The ground-state spin of Cr₆V₆ as a polyhedron of 2 triangles, 6 quadrilaterals and 2 pentagons

Sites 1, 2, 3, 7, 8, 9 are Cr³⁺ (s = 3/2); sites 4, 5, 6, 10, 11, 12 are V⁴⁺ (s = 1/2). H = Σ J Sᵢ·Sⱼ over 20 bonds (model values, cm⁻¹):
J = 30 on 1–4, 1–10, 3–4, 3–6, 6–7, 7–12, 9–10, 9–12
J = 20 on 1–2, 4–5, 5–6, 5–11, 7–8, 10–11, 11–12
J = 16 on 2–3, 2–9, 3–8, 3–9, 8–9
Without diagonalizing, which total spin from 0 to 12 has the least energy E(S)? M is the total Sᶻ.

Bounds, including those in the coupled state's steps, are rounded outwards (lower ones down, upper ones up) unless marked “about”. Differences and the percentage come from the printed bounds.

Lieb–Mattis fails on the loop 2–3–9–2, with its 3 antiferromagnetic bonds. A best collinear state turns 2, 4, 6, 8, 10, 12 down and frustrates 3–9, 5–11, for an energy −475 + 2×41 = −393 and |M| = 2.

S(A) sums the spins on the sites A, and a ⊗ b → c gives the sizes of two spins and of their sum. In a coupled state Sᵢ acts as gᵢS(A) (projection theorem), with g = 1 at first. Joining A to B adds the energy K times the product S(A)·S(B), where K = Σ J gᵢgⱼ over the bonds between them:
  Align S(1,3) to 3: g = 1/2.
  Align S(2,10) to 2: g = 1/4 for s = 1/2 and 3/4 for s = 3/2.
  Align S(6,8,12) to 5/2: g = 1/5 for s = 1/2 and 3/5 for s = 3/2.
  S₅ with S₁₁, 1/2 ⊗ 1/2 → 0: product (0 − 0.75 − 0.75)/2 = −0.75, K = 20, energy −15.
  S(1,3) with S₄, 3 ⊗ 1/2 → 5/2: product (8.75 − 12 − 0.75)/2 = −2, K = 2×30×(1/2) = 30, energy −60; g scales by (12 − 2)/8.75 = 8/7 and −1/7.
  S(1,3,4) with S₉, 5/2 ⊗ 3/2 → 4: product (20 − 8.75 − 3.75)/2 = 3.75, K = 16×(4/7) = 64/7, energy 240/7; g scales by (8.75 + 3.75)/20 = 5/8 and 3/8.
  S(1,3,4,9) with S(2,10), 4 ⊗ 2 → 2: product (6 − 20 − 6)/2 = −10, K = 20×(5/14)×(3/4) + 30×(1/4)×(5/14) + 16×(5/14)×(3/4) + 16×(3/8)×(3/4) + 30×(1/4)×(3/8) = 2199/112, energy −10995/56; g scales by (20 − 10)/6 = 5/3 and −2/3.
  S(1,2,3,4,9,10) with S₇, 2 ⊗ 3/2 → 7/2: product (15.75 − 6 − 3.75)/2 = 3, K = 0, energy 0; g scales by (6 + 3)/15.75 = 4/7 and 3/7.
  S(1,2,3,4,7,9,10) with S(6,8,12), 7/2 ⊗ 5/2 → 1: product (2 − 15.75 − 8.75)/2 = −11.25, K = 30×(1/5)×(50/147) + 16×(50/147)×(3/5) + 2×30×(1/5)×(3/7) + 20×(3/7)×(3/5) + 16×(5/14)×(3/5) + 30×(1/5)×(5/14) = 1037/49, energy < −238.0867.
So min E ≤ −15 − 60 + 240/7 − 10995/56 − 238.0867 < −475.14, with S = 1 carried by S(1,2,3,4,6…10,12). A matrix-product state certifies E(1) ≤ −497.27. Any sector with a lower bound above that is out.

Split H − 60M into solvable pieces, whose minima add up to a lower bound. M′ is a piece's own M:
  12 S₁·S₂ − 24M′ is least at 3/2 ⊗ 3/2 → 1: 12×(−2.75) − 24×1 = −57; likewise S₇·S₈
  20 S₄·S₅ − 20M′ is least at 1/2 ⊗ 1/2 → 0: 20×(−0.75) − 20×0 = −15; likewise S₅·S₆, S₁₀·S₁₁ and S₁₁·S₁₂
  20 S₅·S₁₁ − 20M′ is least at 1/2 ⊗ 1/2 → 0: 20×(−0.75) − 20×0 = −15
  13 S₁·S(4,10) − 20M′ is least at 3/2 ⊗ 1 → 3/2: 13×(−1) − 20×(3/2) = −43; likewise S₇·S(6,12)
  13 S₃·S(4,6) − 12M′ is least at 3/2 ⊗ 1 → 1/2: 13×(−2.5) − 12×(1/2) = −38.5; likewise S₉·S(10,12)
  13 S₄·S(1,3) is least at 1/2 ⊗ 3 → 5/2: 13×(−2) = −26; likewise S₆·S(3,7), S₁₀·S(1,9) and S₁₂·S(7,9)
  4 S(2,3,9)² − 12M′ is least at spin 1/2: 4×0.75 − 12×(1/2) = −3; likewise S(3,8,9)²
  4 S(1,3)·S(2,4) − 8M′ is least at 3 ⊗ 2 → 1: 4×(−8) − 8×1 = −40; likewise S(1,9)·S(2,10), S(3,7)·S(6,8) and S(7,9)·S(8,12)
  4 S(2,8)·S(3,9) − 8M′ is least at 3 ⊗ 3 → 1: 4×(−11) − 8×1 = −52
Bonds in several pieces get their full J: 12 + 2×4 = 20 on 1–2; 2×13 + 4 = 30 on 1–4, 3–4; 8 + 2×4 = 16 on 2–3; 2×8 = 16 on 3–9 (and bonds equivalent by symmetry). The pieces' fields total 24 + 20 + 2×8 = 60 on 1, 7; 24 + 12 + 3×8 = 60 on 2, 8; 3×12 + 3×8 = 60 on 3, 9; 2×20 + 12 + 8 = 60 on 4, 6, 10, 12; 3×20 = 60 on 5, 11. Subtract the squares' s(s+1) terms, 90. The sum is −2×57 − 4×15 − 15 − 2×43 − 2×38.5 − 4×26 − 2×3 − 4×40 − 52 − 90 = −764, so at M = S, E(S) ≥ −764 + 60S. That reaches −497.27 at S ≈ 4.45, and excludes S ≥ 5.

A moment bound minimizes ⟨H⟩ requiring only ⟨O†O⟩ ≥ 0 for spin polynomials O of a given degree (at degree 3, scalars and vectors on connected sites), and that S² acts as S(S+1) in the moments used. Optimality adds two facts about a sector's lowest state: ⟨[H, Sᵢ·Sⱼ×Sₖ]⟩ = 0, and ⟨[O, [H, O]]⟩ ≥ 0 for O = Σ c Sᵢ·Sⱼ. Certified bounds on E(S) (costs are for S = 1), with a dash where one wasn't run:
S | multiplets | degree 1 (23 moments, <0.1 s) ≥ | degree 2 (528, 0.3 s) ≥ | + optimality (528, 0.7 s) ≥ | + degree 3 (2735, 12 s) ≥ | trial ≤
0 | 1700 | −747.86 | −483.41 | −481.68 | −477.86 | −477.04
1 | 4632 | −777.32 | −500.12 | −499.24 | −497.55 | −497.27
2 | 6360 | −770.23 | −494.10 | −493.22 | −491.94 | −491.65
3 | 6633 | −739.01 | −461.76 | – | – | –
4 | 5715 | −696.41 | −415.95 | – | – | –
The spins not listed are already excluded.

Degree 1 removes none; degree 2 removes S = 0, 2, 3 and 4. E(1) is enclosed to 0.28 cm⁻¹ (0.056% of 497.27). So the ground state has S = 1, and not the collinear 2. The lowest level of another spin lies between −491.94 + 497.27 = 5.33 and −491.65 + 497.55 = 5.9 cm⁻¹ higher. In H − hM, no higher spin crosses before h = 5.33 cm⁻¹, about 5.7 T at g = 2 (0.9337 cm⁻¹ per tesla).

Uncertified mean ⟨Sᶻᵢ⟩ at M = S = 1 in the last relaxation (trial state in brackets): 0.86 (0.86) on {1,7}, −0.73 (−0.73) on {2,8}, 0.80 (0.81) on {3,9}, −0.22 (−0.22) on {4,6,10,12}, 0.01 (0.005) on {5,11}. Over all sites they add up to M, apart from rounding.